SU(4) electrons at fillings 1/2, 3/5 and 5/2 of graphene's N = 2 Landau level, near a stronger dielectric

Electrons with four degenerate flavours on the infinite plane are confined to graphene's N = 2 Landau level, with ν particles per flux quantum. Lengths are in magnetic lengths ℓ, and energies in e²/ℓ. A half-space with 3 times the host's permittivity begins at distance 0.6, which gives each unit charge an image −0.5. The pair potential is v(r) = 1/r − 0.5/√(r² + 1.44), with transform v̂(k) = 2π(1 − 0.5 exp(−1.2k))/k. The level's form factor is F = 1 − (3/4)x + (1/16)x², with x = k². We bound ε, the least interaction energy per particle less the uniform mean field, over all flavour states, in this projected model.

Bounds are rounded outwards: lower ones and their terms down, and upper ones (the trial states' energies) up. Gaps and percentages come from the printed numbers.

The guiding centres Rⱼ have a structure factor s = ⟨|Σⱼ exp(ik·Rⱼ)|²⟩/N ≥ 0, averaged over angles and without the mean density's peak. Write x = k² and [f] = ∫s f exp(−x/2) dx. A particle has on average aₘ = 2ν − 2(−1)ᵐ + [Lₘ] ≥ 0 partners of relative angular momentum m, with Laguerre's Lₘ(x). Swapping a pair's flavours gives −(−1)ᵐ, so the SU(4) generators' structure factor, also nonnegative, has moments [Lₘ]′ = 15/2 − (5/4)aₘ for even m and −15/2 + (3/4)aₘ for odd m. Pairs of holes can't be negative in number either, so aₘ ≥ 20 − 40/ν for odd m and 12 − 24/ν for even m. With U = (1 − (3/4)x + (1/16)x²)² v̂/(4π), ε = ε₀ + [U]/2, where ε₀ = −½∫U exp(−x/2) dx = −0.25349, rounded down. Since s ≥ 0, any W ≤ U has [W] ≤ [U], and any Y ≥ 0 has [Y] ≥ 0. A certificate is a W whose moment the constraints bound from below. Interval arithmetic proves each inequality for all x > 0.

ν = 1/2.
W = 0.0524675L₀ + 0.03429L₂ + 0.02829L₃ + 0.01368L₄ + 0.00085L₅ = 0.1295775 − 0.21242x + 0.20974x²/2 − 0.09151x³/6 + 0.01793x⁴/24 − 0.00085x⁵/120 ≤ U
Y = 0.00001L₀ ≥ 0

x | 0.5 | 1 | 1.6 | 2.5 | 4 | 9.2 | 9.6 | 15
U | 0.2281 | 0.0415 | 0.0006 | 0.0686 | 0.2387 | 0.0605 | 0.0309 | 1.867
W | 0.0477 | 0.0075 | 0.0005 | 0.0441 | 0.1657 | 0.0604 | 0.0292 | 1.507
Y | 0.00001 | 0.00001 | 0.00001 | 0.00001 | 0.00001 | 0.00001 | 0.00001 | 0.00001

So [W] − [Y]′ = 0.14252 − 0.259155ν + 0.05248a₀ + 0.03429a₂ + 0.02829a₃ + 0.01368a₄ + 0.00085a₅, and ε ≥ −0.2535 + 0.0064 = −0.2471.

ν = 3/5. No short certificate was found that gains much.

ν = 5/2. No short certificate was found that gains much.

Upper bounds come from Hartree–Fock states with full flavours and one partly filled. Uniform occupation f of a flavour gives its particles fε₀.

State | ν = 1/2 | ν = 3/5 | ν = 5/2
uniform occupation | −0.126 | −0.1520 | −0.2281
stripes | −0.203 (period 5.6) | −0.2119 (period 5.6) | −0.2435 (period 5.6)
triangular Wigner crystal | −0.179 | −0.1992 (of holes) | −0.2387
triangular crystal of 2-particle bubbles | −0.200 | −0.2161 (of holes) | −0.2428
triangular crystal of 3-particle bubbles | −0.201 | −0.2106 (of holes) | −0.2430
triangular crystal of 4-particle bubbles | −0.195 | −0.1987 (of holes) | −0.2417

Optimized lower bounds follow, first from the pair constraints up to a given m, and last with one group of them left out.

Constraints | ν = 1/2 | ν = 3/5 | ν = 5/2 | Time
s ≥ 0 alone | −0.254 | −0.2535 | −0.2535 | –
m ≤ 1 | −0.254 | −0.2535 | −0.2535 | 0.2 s
m ≤ 3 | −0.253 | −0.2535 | −0.2535 | 0.2 s
m ≤ 5 | −0.247 | −0.2535 | −0.2535 | 0.2 s
m ≤ 7 | −0.247 | −0.2533 | −0.2535 | 0.2 s
m ≤ 11 | −0.246 | −0.2533 | −0.2535 | 0.5 s
m ≤ 15 | −0.246 | −0.2533 | −0.2535 | 0.4 s
m ≤ 19 | −0.246 | −0.2532 | −0.2535 | 0.3 s
m ≤ 19 without aₘ ≥ 0 | −0.254 | −0.2535 | −0.2535 | –
m ≤ 19 without the flavour channel | −0.246 | −0.2532 | −0.2535 | –
m ≤ 19 without hole pairs | – | – | −0.2535 | –

With gaps relative to the best trial energy:
At ν = 1/2, −0.246 ≤ ε ≤ −0.203 (21%); at maximal polarization, the pair constraints of the one partly filled flavour give ε ≥ −0.245.
At ν = 3/5, −0.2532 ≤ ε ≤ −0.2161 (17%); at maximal polarization, the pair constraints of the one partly filled flavour give ε ≥ −0.2377.
At ν = 5/2, −0.2535 ≤ ε ≤ −0.2435 (4.1%); at maximal polarization, the pair constraints of the one partly filled flavour give ε ≥ −0.2518.

The first amplitudes at the relaxations' optima are uncertified, and 0 means under 0.0005. They're left out for ν = 3/5 and ν = 5/2.

m | 0 | 1 | 2 | 3 | 4 | 5 | 6 | 7
pseudopotential Vₘ | 0.359 | 0.237 | 0.247 | 0.212 | 0.170 | 0.133 | 0.116 | 0.104
ν = 1/2: aₘ with pair constraints | 0 | 1.84 | 0 | 0 | 0 | 1.66 | 4.15 | 0
in the best trial state | 0 | 1.77 | 0 | 1.32 | 0 | 1.85 | 0 | 2.26